Six particles with a power-law potential in one dimension: the lowest level of each permutation symmetry

Six particles of equal mass move in the one-dimensional continuum at zero total momentum, with H = Σpᵢ²/2m + Σv(rᵢⱼ) over 15 pairs and v(r) = √r. Units are ħ = m = 1. Functions of their positions are sorted by Young diagrams, from the symmetric [6] to the antisymmetric [1,1,1,1,1,1]. Bound the bottom E of the spectrum for each diagram. Which orderings follow?

Bounds and ranges are rounded outwards (lower ends down, upper ends up). Gaps come from the printed numbers.

Pairs. At zero total momentum H is the sum over pairs of ap² + v with a = 2/6 (Hall–Post), so an even pair is above that operator's lowest even level, and an odd pair above its lowest odd one. These are at least 0.850 and 1.471. On average, even pairs outnumber odd ones by the diagram's content, Σ(column − row).
Stars. H is also half the sum, over each choice of a central particle, of the others moving independently around it in ap² + v with a = 1/5 (Lévy-Leblond). They must fill its levels as if each column of the diagram were one kind of fermion. Let Fₙ be the sum of the lowest n, and F′ₙ the same for particles that must vanish at the centre, which see each odd level twice. A column of length n then contributes [(6 − n)Fₙ + nF′ₙ₋₁]/2. The lowest states are at or above 0.767, 1.328, 1.601, 1.848, 2.033 and 2.211.
diagram | content | even, odd pairs | pairs: E ≥ | star sum | stars: E ≥
[6] | 15 | 15, 0 | 12.75 | 15 F₁ | 11.50
[5,1] | 9 | 12, 3 | 14.61 | 2 F₂ + F′₁ + 10 F₁ | 13.18
[4,2] | 5 | 10, 5 | 15.85 | 4 F₂ + 2 F′₁ + 5 F₁ | 14.87
[4,1,1] | 3 | 9, 6 | 16.47 | 1.5 F₃ + 1.5 F′₂ + 7.5 F₁ | 15.28
[3,3] | 3 | 9, 6 | 16.47 | 6 F₂ + 3 F′₁ | 16.55
[3,2,1] | 0 | 7.5, 7.5 | 17.40 | 1.5 F₃ + 1.5 F′₂ + 2 F₂ + F′₁ + 2.5 F₁ | 16.96
[3,1,1,1] | −3 | 6, 9 | 18.33 | F₄ + 2 F′₃ + 5 F₁ | 18.38
[2,2,2] | −3 | 6, 9 | 18.33 | 3 F₃ + 3 F′₂ | 19.05
[2,2,1,1] | −5 | 5, 10 | 18.96 | F₄ + 2 F′₃ + 2 F₂ + F′₁ | 20.07
[2,1,1,1,1] | −9 | 3, 12 | 20.20 | 0.5 F₅ + 2.5 F′₄ + 2.5 F₁ | 21.58
[1,1,1,1,1,1] | −15 | 0, 15 | 22.06 | 3 F′₅ | 25.68
Stars beat pairs for 6 of these 11 diagrams.

Upper bounds come from one determinant for each column, a product that has exactly that symmetry because the columns fill nested sets of oscillator orbitals, the lowest being exp(−r²/2s). With Q quanta, their internal kinetic energy is (Q + 2.5)/2s, and their potential energy is a sum of Talmi integrals Iₖ, the means of v in the densities r²ᵏ exp(−r²/2s). As v is concave in r², any tangent α + λr² lies above it, and that solvable problem bounds E from the same side (envelope theory). The gap to the best lower bound is relative to the trial state's kinetic energy.
diagram | Q | ⟨V⟩ | s | E ≤ | envelope: E ≤ | gap
[6] | 0 | 15I₀ | 0.486 | 12.87 | 15.06 | 4.7%
[5,1] | 1 | 12I₀ + 3I₁ | 0.589 | 14.86 | 17.22 | 8.4%
[4,2] | 2 | (39/4)I₀ + (9/2)I₁ + (3/4)I₂ | 0.677 | 16.61 | 19.05 | 23%
[4,1,1] | 3 | (69/8)I₀ + (45/8)I₁ − (9/8)I₂ + (15/8)I₃ | 0.765 | 17.98 | 20.64 | 42%
[3,3] | 3 | (33/4)I₀ + (9/2)I₁ + (9/4)I₂ | 0.757 | 18.16 | 20.64 | 44%
[3,2,1] | 4 | (111/16)I₀ + (111/16)I₁ − (27/16)I₂ + (45/16)I₃ | 0.835 | 19.46 | 22.06 | 53%
[3,1,1,1] | 6 | (43/8)I₀ + (595/64)I₁ − (141/16)I₂ + (485/32)I₃ − (175/16)I₄ + (315/64)I₅ | 0.979 | 21.71 | 24.56 | 77%
[2,2,2] | 6 | (321/64)I₀ + (129/16)I₁ − (81/32)I₂ + (45/16)I₃ + (105/64)I₄ | 0.97 | 21.91 | 24.56 | 65%
[2,2,1,1] | 7 | (135/32)I₀ + (651/64)I₁ − 9I₂ + (465/32)I₃ − (315/32)I₄ + (315/64)I₅ | 1.04 | 22.93 | 25.68 | 63%
[2,1,1,1,1] | 10 | a sum up to I₇ | 1.21 | 25.73 | 28.66 | 80%
[1,1,1,1,1,1] | 15 | a sum up to I₉ | 1.47 | 29.83 | 32.79 | 70%

What follows. The bounds order 41 of the 55 pairs of diagrams, through chains of these steps: [6] is below [5,1]; [5,1] is below [4,2], [4,1,1] and [3,3]; [4,2] is below [3,2,1], [3,1,1,1] and [2,2,2]; [4,1,1] and [3,3] are below [3,1,1,1], [2,2,2], [2,2,1,1] and [2,1,1,1,1]; [3,2,1] is below [2,2,1,1] and [2,1,1,1,1]; [3,1,1,1], [2,2,2] and [2,2,1,1] are below [1,1,1,1,1,1]. The step from [6] to [5,1] costs between 1.74 and 2.11.